Cutting an 11-site piece of the triangular lattice into fragments: lower bounds in the Hubbard model

The sites, with one orbital each, lie on a triangular grid:

 1   2   3
   4   5   6   7
             8   9  10
                  11

The 17 nearest-neighbour bonds are 1–2–3, 4–5–…–11, 1–4, 2–4, 2–5, 3–5, 3–6, 6–8, 7–9 and 9–11. The Hamiltonian is H = −t Σ hᵢⱼ + U Σ nᵢ↑nᵢ↓, where hᵢⱼ = Σσ (c†ᵢσ cⱼσ + h.c.) hops along a bond. Here t = 1 and U = 12, so energies are in units of t.

We bound E₀, the lowest energy of this finite lattice model with 11 electrons, using interacting pieces of at most five sites.

Bounds are rounded outwards (lower ones down, upper ones up). Gaps and percentages come from the printed numbers.

From above, the best determinant found, with Sᶻ = 3/2, gives −2.139 and a Lanczos vector of spin 1/2 over 213,444 determinants gives E₀ ≤ −2.842, with a hopping energy of −5.45. For a lower bound, put xᵢ = nᵢ − 1 and qᵢ = xᵢ²/2. Since Σxᵢ = 0, the on-site terms equal 12Σqᵢ, and any multiple μΣxᵢ can be subtracted. If H is cut into pieces, E₀ is at least the sum of their lowest eigenvalues, each taken over all electron numbers N and spins S (Anderson's bound).

Start with the triangles. Each term is shared equally among those of the seven pieces that contain it. Here μ = 0. Like pieces share a row.

piece | how many | N, S | energy ≥
−(h₁₂ + h₁₄) − (1/2)h₂₄ + 12q₁ + 4q₂ + 6q₄ | 1 | 3, 1/2 | −0.6852
−h₂₃ − (1/2)(h₂₅ + h₃₅) + 4(q₂ + q₅) + 6q₃ | 2 | 3, 1/2 | −0.8122
−(1/2)h₃₅ − (h₃₆ + h₅₆) + 6(q₃ + q₆) + 4q₅ | 1 | 3, 1/2 | −0.9908
−(h₆₇ + h₆₈) − (1/2)h₇₈ + 6(q₆ + q₇ + q₈) | 2 | 3, 1/2 | −0.9111
−(h₉,₁₀ + h₉,₁₁ + h₁₀,₁₁) + 6q₉ + 12(q₁₀ + q₁₁) | 1 | 3, 1/2 | −0.6399

So E₀ ≥ −0.6852 − 2×0.8122 − 0.9908 − 2×0.9111 − 0.6399 = −5.7625. The pieces' ground states disagree: ⟨h₂₄⟩ is 0.01 in {1, 2, 4} but 0.18 in {2, 4, 5} (the symmetry-averaged trial state has 0.09), and ⟨q₂⟩ is 0.012 in {2, 4, 5} but 0.062 in {2, 3, 5} (the trial state has 0.023). Moving a little of a term to the piece where it contributes the higher energy raises the sum.

The next table tunes the shares, then adds a free-electron piece that spans the whole graph (its minimum is −Σ|one-electron levels|), and then lets overlapping pieces trade terms Sᵢ·Sⱼ, xᵢxⱼ and longer hops that cancel in the sum. Each entry has its own tuned μ. A piece that lies inside a larger one is dropped.

pieces | how many | sites in each | equal | tuned | free piece | trades | gap/hopping energy | seconds
bonds | 17 | 2 | −14.585 | −14.382 | −11.211 | −11.211 | 154% | 1.5
stars (a site and its neighbours) | 5 | 4–5 | −3.734 | −3.183 | −3.183 | −3.070 | 4.2% | 5.8
connected triples | 25 | 3 | −7.894 | −4.881 | −4.881 | −4.740 | 35% | 7.8
triangles | 7 | 3 | −5.763 | −5.262 | −5.262 | −5.220 | 44% | 1.2
connected sets of four | 35 | 4 | −7.073 | −3.644 | −3.644 | −3.497 | 12% | 25
fused triangles (joined in pairs where they share a bond) | 5 | 3–4 | −4.443 | −4.107 | −4.107 | −4.090 | 23% | 1.8

For the stars, the three steps remove 62%, 0% and 13% of the equal shares' gap.

Here is a whole certificate on the stars, with the shares from the column “tuned” rounded. Here μ = 0.26. A piece's slack is its mean in the trial state less its bound.

piece | copies | N, S | energy ≥ | slack
−(h₁₂ + h₁₄) − 0.52h₂₃ − 0.84h₂₄ − 0.49h₂₅ − 0.16h₃₅ − 0.57h₄₅ + 12q₁ + 10.87q₂ + 0.69q₃ + 10.76q₄ + 0.93q₅ − 0.26x₁ − 0.28x₂ − 0.3x₃ − 0.32x₄ − 0.42x₅ | 1 | 6, 0 | −0.874 | 0.048
−0.48h₂₃ − 0.16h₂₄ − 0.51h₂₅ − 0.69h₃₅ − 0.45h₃₆ − 0.43h₄₅ − 0.49h₅₆ + 1.13q₂ + 9.75q₃ + 1.24q₄ + 10.42q₅ + 0.08q₆ + 0.02x₂ + 0.33x₃ + 0.06x₄ + 0.42x₅ − 0.09x₆ | 1 | 5, 1/2 | −0.576 | 0.098
−0.15(h₃₅ + h₇₈) − 0.55h₃₆ − 0.51h₅₆ − 0.54(h₆₇ + h₆₈) + 1.56q₃ + 0.65q₅ + 12.1q₆ + 1.16(q₇ + q₈) − 0.29x₃ − 0.26x₅ − 0.19x₆ − 0.28(x₇ + x₈) | 1 | 5, 3/2 | −0.477 | 0.117
−0.46(h₆₇ + h₆₈) − 0.68h₇₈ − 0.54(h₇₉ + h₈₉) − 0.18q₆ + 10.21(q₇ + q₈) + 0.7q₉ + 0.02x₆ + 0.28(x₇ + x₈) − 0.17x₉ | 1 | 5, 1/2 | −0.532 | 0.047
−0.17h₇₈ − 0.46(h₇₉ + h₈₉) − (h₉,₁₀ + h₉,₁₁ + h₁₀,₁₁) + 0.63(q₇ + q₈) + 11.3q₉ + 12(q₁₀ + q₁₁) − 0.26(x₇ + x₈ + x₁₀ + x₁₁) − 0.09x₉ | 1 | 5, 1/2 | −0.729 | 0.036

So E₀ ≥ −0.874 − 0.576 − 0.477 − 0.532 − 0.729 = −3.188. The slacks add up to 0.346, which is this certificate's gap, and 34% of that lies in the piece on {3, 5, 6, 7, 8}. The best entry in the table of all the cuts gives −3.070 ≤ E₀ ≤ −2.842.